Sum-rule bounds on the polarizability of Fe²⁴⁺ (2³S)

Fe²⁴⁺ has H = −½∇₁² − ½∇₂² − 26/r₁ − 26/r₂ + 1/r₁₂, in atomic units, in the continuum, with a fixed nucleus. ψ is its lowest ³S state, 2³S. With s = |⟨n|z₁ + z₂|ψ⟩|² for each state n at ω above ψ, bound α = 2Σs/ω through the sums m_k = Σsωᵏ, using Hylleraas trial functions φ: exponentials times polynomials in r₁, r₂ and r₁₂, integrated in interval arithmetic. Bounds are rounded outwards. Widths are taken from the printed bounds; other table entries, intermediate steps and diagnostics use unrounded values.

Temple's L, the floor β and the gap G are rounded down. The table's values of τ and the margin after “within” are rounded up.

Dropping the repulsion lowers every level, so the second ³S level of Fe²⁴⁺ is above the bare 1s3s energy, β = −338(1 + 1/9) = −3380/9 ≈ −375.56. The 286-term function has the energy U = −417.6614565279 and variance 6.43×10⁻⁶, so Temple gives L = U − 6.43×10⁻⁶/42.11 ≈ −417.661456681.

With R the sum of the two position vectors and P the total momentum, m₀ = ⟨R²⟩/3, m₁ = 1 and m₂ = ⟨P²⟩/3. φ = exp(−25r₁ − 7r₂) − (1 ↔ 2) has E ≈ −414.2443, so by Eckart its angle to the 2³S state has tan θ ≤ τ = √((E − L)/(β − E)) = √(3.4171/38.689) ≈ 0.2972. Expanding ⟨ψ|A|φ⟩ about either state shows that their means differ by at most τ(Δ + Δ_ψ), with Δ and Δ_ψ the standard deviations of A in φ and ψ. For A ≥ 0, Cauchy–Schwarz also gives Weinhold's ⟨A⟩ ≥ (a − τΔ)²/(a(1 + τ²)). The gap limits Δ_ψ: Aψ holds the excitation energy ½⟨|∇A|²⟩, so Δ_ψ² ≤ ⟨|∇A|²⟩/(2(β − U)). For A = R², φ's direct term is 2022/30625 and its exchange term −0.007487, over a norm of 1 − 0.3194, so the mean is a ≈ 0.08601, with Δ = 0.08578. Here |∇A|² = 8A, so Δ_ψ² ≤ 0.09500X for the unknown X = ⟨A⟩. Then X ≤ 0.1115 + 0.09160√X, and X ≤ 0.1466. From below, ⟨A⟩ ≥ (0.08601 − 0.2972×0.08578)²/(0.08601×1.0883) ≈ 0.03912.

Half of the kinetic energy T binds each electron by at most 676, so T ≤ 2(H + 1352). The error δ = φ − ψ cos θ has ‖δ‖² = sin²θ and carries all of φ's excess energy, so ⟨δ|T|δ⟩ ≤ 2(3.42 + 0.0812×934.3) ≈ 159. For A ≥ 0, √⟨A⟩ obeys the triangle inequality. For A = P², φ has the mean a ≈ 826.1. A ≤ 4T, so cos θ √⟨A⟩ is within √(4×158) ≈ 25.2 of √a = 28.74, and ⟨A⟩ lies in [10, 3170].

Each row takes the same L, and all terms up to a total degree, with the exponents (26, 12.5) from degree 1 and (28.5, 15.5) from degree 6. The coefficients minimize E, but at degree 1 they are then rounded to two digits:
degree | terms | seconds | E − L | τ | ⟨R²⟩ in φ | in ψ | ⟨P²⟩ in φ | in ψ
0 | 1 | 0.61 (mostly shared set-up) | 3.42 | 0.298 | 0.08601 | [0.039, 0.147] | 826.1 | [10, 3170]
1 | 4 | 0.16 | 0.00459 | 0.0105 | 0.06984 | [0.0686, 0.0713] | 834.1 | [781, 889]
2 | 10 | 0.19 | 2.12×10⁻⁵ | 0.000709 | 0.06920 | [0.06912, 0.06930] | 835.9 | [832.2, 839.5]
3 | 20 | 0.24 | 4.01×10⁻⁶ | 0.000309 | 0.06920 | [0.069167, 0.069244] | 835.9 | [834.2, 837.5]
4 | 35 | 0.42 | 1.19×10⁻⁶ | 0.000169 | 0.069202 | [0.069183, 0.069225] | 835.86 | [834.9, 836.8]
6 | 84 | 2.3 | 1.93×10⁻⁷ | 6.77×10⁻⁵ | 0.069202 | [0.069194, 0.069211] | 835.86 | [835.51, 836.21]
8 | 165 | 6.1 | 1.55×10⁻⁷ | 6.07×10⁻⁵ | 0.069202 | [0.069195, 0.069211] | 835.86 | [835.54, 836.17]
10 | 286 | 19 | 1.53×10⁻⁷ | 6.03×10⁻⁵ | 0.069202 | [0.069195, 0.069211] | 835.86 | [835.55, 836.17]

By the last row, m₀ lies in [0.0230650, 0.0230704] and m₂ ≤ 278.8. Cauchy–Schwarz gives Kirkwood's α ≥ 2m₀²/m₁ ≥ 0.001063. Temple's bound on 2³P, −416.7048, shows that every ω ≥ G = 0.9567, so α ≤ 2m₀/G ≤ 0.04823 (Unsöld). Better, summing s(ω − G)(ω − x)²/ω ≥ 0 gives α ≤ 2[m₂ − (G + 2x)m₁ + x(x + 2G)m₀]/(Gx²), which at x = 280 is 2[278.7 − 561.0 + 1821]/75010 < 0.04104.

The line to 2³P, enclosed with both states' largest functions, has s in [0.01407, 0.01419] at ω = 0.9567, and supplies [0.02942, 0.02966]. Removing it leaves m₀ in [0.00887, 0.00900], m₁ in [0.98642, 0.98654] and m₂ ≤ 279, all above the bare 1s3p level, at G = 42.10. The same two inequalities, on the unrounded values, then put α in [0.02958, 0.03002].

The result, [0.02958, 0.03002], is 1.5% of its middle wide, while m₀ is known to 0.023%. Solving the first-order equation in a basis of P functions gives 0.0298 (uncertified).